Stretching zero-point energy of ethyl thiocyanate

Consider the 9 bonds of ethyl thiocyanate (SMILES CCSC#N), with the dihedral C–C–S–C near 180°, leaving out all other motion: 1 is C–C (1.523 Å, a = 1.73 Å⁻¹); 2 is C–S (1.857 Å, a = 1.64 Å⁻¹); 3 is C–S (1.697 Å, a = 1.81 Å⁻¹); 4 is C–N (1.165 Å, a = 2.17 Å⁻¹); 5 and 6 are C–H (1.099 Å, a = 1.95 Å⁻¹); 7 and 8 are C–H (1.101 Å, a = 1.93 Å⁻¹); 9 is C–H (1.101 Å, a = 1.93 Å⁻¹). With Δrᵢ a bond's extension and aᵢ its Morse parameter, let xᵢ = aᵢΔrᵢ ∈ ℝ, pᵢ = −i∂/∂xᵢ and yᵢ = 1 − exp(−xᵢ). Wilson's kinetic matrix and B3LYP/def2-SVP force constants, rounded and without couplings under 0.4%, give symmetric matrices g and f. In cm⁻¹, H = p·gp + y·fy, with

p·gp = 8.41p₁² + 5.2p₂² + 6.33p₃² + 12.3p₄² + 68.9(p₅² + p₆²) + 67.5(p₇² + p₈² + p₉²) − 2.6p₁p₂ − 3.5(p₁p₅ + p₁p₆ + p₁p₇ + p₁p₈ + p₅p₆) − 3.1p₁p₉ − 0.56p₂p₃ − 2.7(p₂p₅ + p₂p₆) − 11p₃p₄ − 3.3p₇p₈ − 3.2(p₇p₉ + p₈p₉),
y·fy = 38400y₁² + 25000y₂² + 33600y₃² + 102000y₄² + 35300(y₅² + y₆²) + 35800(y₇² + y₈²) + 35900y₉² + 4000y₁y₂ + 950(y₁y₅ + y₁y₆) + 1100(y₁y₇ + y₁y₈) + 1000y₁y₉ + 2100y₂y₃ − 710y₂y₄ + 780(y₂y₅ + y₂y₆) − 490y₂y₉ + 5100y₃y₄ + 360y₅y₆ + 300y₇y₈ + 310(y₇y₉ + y₈y₉).

Bound its lowest eigenvalue E. All claims are about this model, not about experiment.

Bounds, including any figure marked "at least", are rounded outwards (lower ones down, upper ones up); within lower bounds, ε and d·η/2 are rounded up, and the bonds' energies down. The percentages below come from the printed numbers.

Uncoupled, each bond would be a Morse oscillator with energy √(gᵢᵢfᵢᵢ) − gᵢᵢ/4, in all 566.179 + 359.255 + 459.599 + 1117.014 + 2·1542.317 + 2·1537.635 + 1539.804 = 10201.755. Since |2gᵢⱼpᵢpⱼ| ≤ ε(gᵢᵢpᵢ² + gⱼⱼpⱼ²) for ε = |gᵢⱼ|/√(gᵢᵢgⱼⱼ), and likewise for f, paying for the cross terms leaves the shares (0.443, 0.61, 0.327, 0.376, 0.829, 0.829, 0.877, 0.877, 0.886) of the gᵢᵢ and (0.865, 0.853, 0.919, 0.948, 0.967, 0.967, 0.975, 0.975, 0.967) of the fᵢᵢ. So E ≥ 350.85 + 259.28 + 252.29 + 667.57 + 2·1382.04 + 2·1422.65 + 1425.93 = 8565.3, and with one quantum in bond 3 the next level is at least 9066.79.

Completing a square with any vector field F(x) gives p·gp ≥ div F − F·g⁻¹F. Take F = N(y − η) for a matrix N with diagonal d, so that div F = Σdᵢ(1 − yᵢ), and put η = f⁻¹d/2. What remains is a quadratic form, and

E ≥ tr N − d·η/2 whenever f − Nᵀg⁻¹N ⪰ 0.

For N = diag(387.9, 254.4, 220.6, 790.5, 1471.9, 1471.9, 1481.9, 1481.9, 1486.9) that matrix has the pivots 19200, 11700, 21000, 3670, 2910, 2100, 2580, 1910, 7.43, and E ≥ 9047.9 − 79.03. The choice N = √(gf) makes the matrix vanish. Its trace is half the sum of the harmonic frequencies 688.9, 711.3, 1123.0, 2293.8, 3047.8, 3087.0, 3140.2, 3141.4, 3150.4, which before their rounding is at least 10191.90. It has d = (559.36, 353.31, 401.40, 1096.96, 1558.70, 1558.70, 1553.74, 1553.74, 1556.00) and η = (0.00554, 0.00600, 0.00539, 0.00526, 0.0218, 0.0218, 0.0214, 0.0214, 0.0215), whose unrounded values give d·η/2 ≤ 90.59.

From above, take the product of exp(−bᵢ(1 − mᵢ)xᵢ + bᵢyᵢ), with b = (67.57, 69.34, 72.86, 91.06, 22.63, 22.63, 23.03, 23.03, 23.06) and means ⟨y⟩ = m = (0.00565, 0.0061, 0.00627, 0.00536, 0.0218, 0.0218, 0.0214, 0.0214, 0.0215). Its energy is 5055.90 (kinetic) + 5056.68 (variances) + 91.07 (m·fm). Ritz's method multiplies it by polynomials in y. Each distance below is to the best opposite bound, 10101.31 or 10101.62, relative to the anharmonic correction 90.59.

method | bound | distance | time
N diagonal | ≥ 8968.87 | 1250% | 60 ms
N on bonds that meet (37 entries) | ≥ 10088.2 | 15% | 100 ms
N full (81 entries) | ≥ 10101.31 | 0.34% | 70 ms
degree 0 (1 function) | ≤ 10203.7 | 113% | 60 ms
degree 2 (55 functions) | ≤ 10109.1 | 8.6% | 80 ms
degree 4 (715 functions) | ≤ 10102.18 | 0.96% | 200 ms
degree 6 (5005 functions) | ≤ 10101.62 | 0.34% | 600 ms

Temple's inequality cannot start, since 9066.79 is 1030 below the trial energy. So 10101.31 ≤ E ≤ 10101.62 for ethyl thiocyanate, and the uncoupled value is too high by at least 100.

Forcing some entries of N to zero, and maximizing its trace again, shows what the 5 kinds of pair with the largest |NᵢⱼNⱼᵢ| are worth; the loss is the fall in the lower bound. Couplings are relative to the geometric mean of the diagonal, and the correlation of the y's is the Ritz state's.

pairs | bonds | in g | in f | correlation | loss
(3,4) | C–S, C–N | −0.623 | 0.044 | −0.334 | 470
(1,2) | C–C, C–S | −0.197 | 0.065 | −0.132 | 63
(1,5) (1,6) | C–C, C–H | −0.073 | 0.013 | −0.038 | 78
(1,7) (1,8) | C–C, C–H | −0.073 | 0.015 | −0.040 | 73
(1,9) | C–C, C–H | −0.065 | 0.013 | −0.036 | 42

For other masses, recalculate the full N, and the Ritz value at degree 6 with b and m adapted to the new g. A deuteron on bond 5 makes g₅₅ = 37.12 and 9692.32 ≤ E ≤ 9692.63. A deuteron on bond 7 makes g₇₇ = 36.37 and 9694.27 ≤ E ≤ 9694.58. A deuteron on bond 9 makes g₉₉ = 36.37 and 9693.93 ≤ E ≤ 9694.23. In this model deuterium therefore prefers bond 5 (C–H), by at least 1.3 cm⁻¹.

Gaps and ratios use the printed bounds unless stated. Intermediate decimals and uncertified values are each rounded from full precision. The final lower bound is that of the full N, kept to eight decimals.